A strict-correlation bound on the ground state of two electrons hopping on 12 sites of a Lieb lattice

A finite lattice model has two spin-polarized electrons, at most one per site. The sites are A (3,0), B (1,1), C (2,1), D (3,1), E (4,1), F (1,2), G (3,2), H (0,3), J (1,3), K (2,3), L (3,3), M (4,3):

        A
    B C D E
    F   G
  H J K L M

The gate-screened pair energy 120(1/r − 1/√(r² + 4)) is rounded to w = 66, 36, 18, 14, 8, 7, 6, 4, 3, 3, 2 at squared distances r² = 1, 2, 4, 5, 8, 9, 10, 13, 16, 18, 20. An attraction −w to C (−90 on the site itself) gives the rounded site energies v = A −36, B −66, C −90, D −66, E −18, F −36, G −36, H −8, J −14, K −18, L −14, M −8. With n_i counting the particles on site i, the Hamiltonian is Ĥ = T + Σ v_i n_i + W, where W is the total repulsion and T hops with amplitude −t = −3 along the bonds AD, BC, BF, CD, DE, DG, FJ, GL, HJ, JK, KL, LM. E₀ is its lowest eigenvalue.

Bounds are rounded outwards (lower ones down, upper ones up). Gaps come from the printed numbers.

The pair energies are
   B  C  D  E  F  G  H  J  K  L  M
A 14 36 66 36  8 18  3  4  6  7  6
B    66 18  7 66 14 14 18 14  8  4
C       66 18 36 36  8 14 18 14  8
D          66 14 66  4  8 14 18 14
E              6 36  2  4  8 14 18
F                18 36 66 36 14  6
G                    6 14 36 66 36
H                      66 18  7  3
J                         66 18  7
K                            66 18
L                               66

Upper bounds. Without hopping, the best configuration (list of occupied sites) is BD, with repulsion 18 and site energy −132, so E₀ ≤ −114. A trial vector from diagonalizing 66 states gives E₀ ≤ −115.98, with ⟨n⟩ = A 0.01, B 0.97, C 0.03, D 0.95, E 0.01, F 0.01, G 0.01, H 6×10⁻⁷, J 8×10⁻⁵, K 5×10⁻⁷, L 8×10⁻⁵, M 6×10⁻⁷ (rounding makes them total 1.99). Gaps are relative to the 1.98 that hopping gains.

Lower bounds. For any potential u, Ĥ = (T + Σ (v_i + u_i) n_i) + (W − Σ u_i n_i). The first part describes free fermions, and is at least the sum of its lowest filled levels, which are rounded down here. The second is classical, and is at least its minimum over the 66 configurations.
1. Take u = 0. The filled levels sum to −90.74 − 66.61 = −157.35. The classical minimum is 2, at EH. So E₀ ≥ −155.35 (gap 1988%).
2. Take u = −v, which leaves bare hopping. The filled levels sum to −6.84 − 5.58 = −12.42. The classical minimum is 18 − 132 = −114, at BD. So E₀ ≥ −126.42 (gap 527%).
3. Take the mean field of the trial occupations, Σ_{j≠i} w_ij ⟨n_j⟩, rounded and shifted: u = (60, 2, 110, 4, 53, 61, 60, 0, 8, 10, 8, 0). The filled levels sum to −64.22 − 62.41 = −126.63. The classical minimum is 18 − 163 = −145, at CE. So E₀ ≥ −271.63 (gap 7861%).
4. Maximize over u, which is Kohn–Sham theory with the strictly correlated functional, and round: u = (28, 44, 76, 42, 10, 28, 28, 0, 6, 10, 6, 0). The filled levels sum to −26.38 − 23.31 = −49.69. The classical minimum is 36 − 104 = −68, at AC (tied with 9 others). So E₀ ≥ −117.69 (gap 86%).

Before u is rounded, mixtures of the free ground states and of the classical minima share one density, A 0.02, B 0.88, C 0.12, D 0.88, E 0.02, F 0.04, G 0.03, H 0.0001, J 0.002, K 0.0001, L 0.0008, M ≈0 (uncertified; rounding makes them total 1.99). The determinant of the filled levels is itself a trial state, with energy at most −114.5. The gap of 1.71 has two sources: the trial vector lies 0.78 above step 4's sum of levels and 0.93 above its classical minimum. Seven of the vector's likeliest configurations are
configuration | repulsion W | Σu | W − Σu above its minimum | probability
BD | 18 | 86 | 0 | 0.928
CD | 66 | 118 | 16 | 0.014
BC | 66 | 120 | 14 | 0.013
DF | 14 | 70 | 12 | 0.012
BG | 14 | 72 | 10 | 0.012
AB | 14 | 72 | 10 | 0.012
BE | 7 | 54 | 21 | 0.0059

Changing the hopping, with u optimized anew and each gap relative to that hopping's gain:
t | E₀ ≥, with u = 0 | E₀ ≥, best u | E₀ ≤ | gap
1 | −154.2 | −114.468 | −114.225 | 108%
3 | −155.4 | −117.69 | −115.98 | 86%
5 | −157.7 | −122.64 | −119.27 | 64%
15 | −179.5 | −153.77 | −147.41 | 19%
50 | −296.3 | −283.01 | −276.40 | 4.1%
100 | −492.4 | −484.02 | −478.27 | 1.6%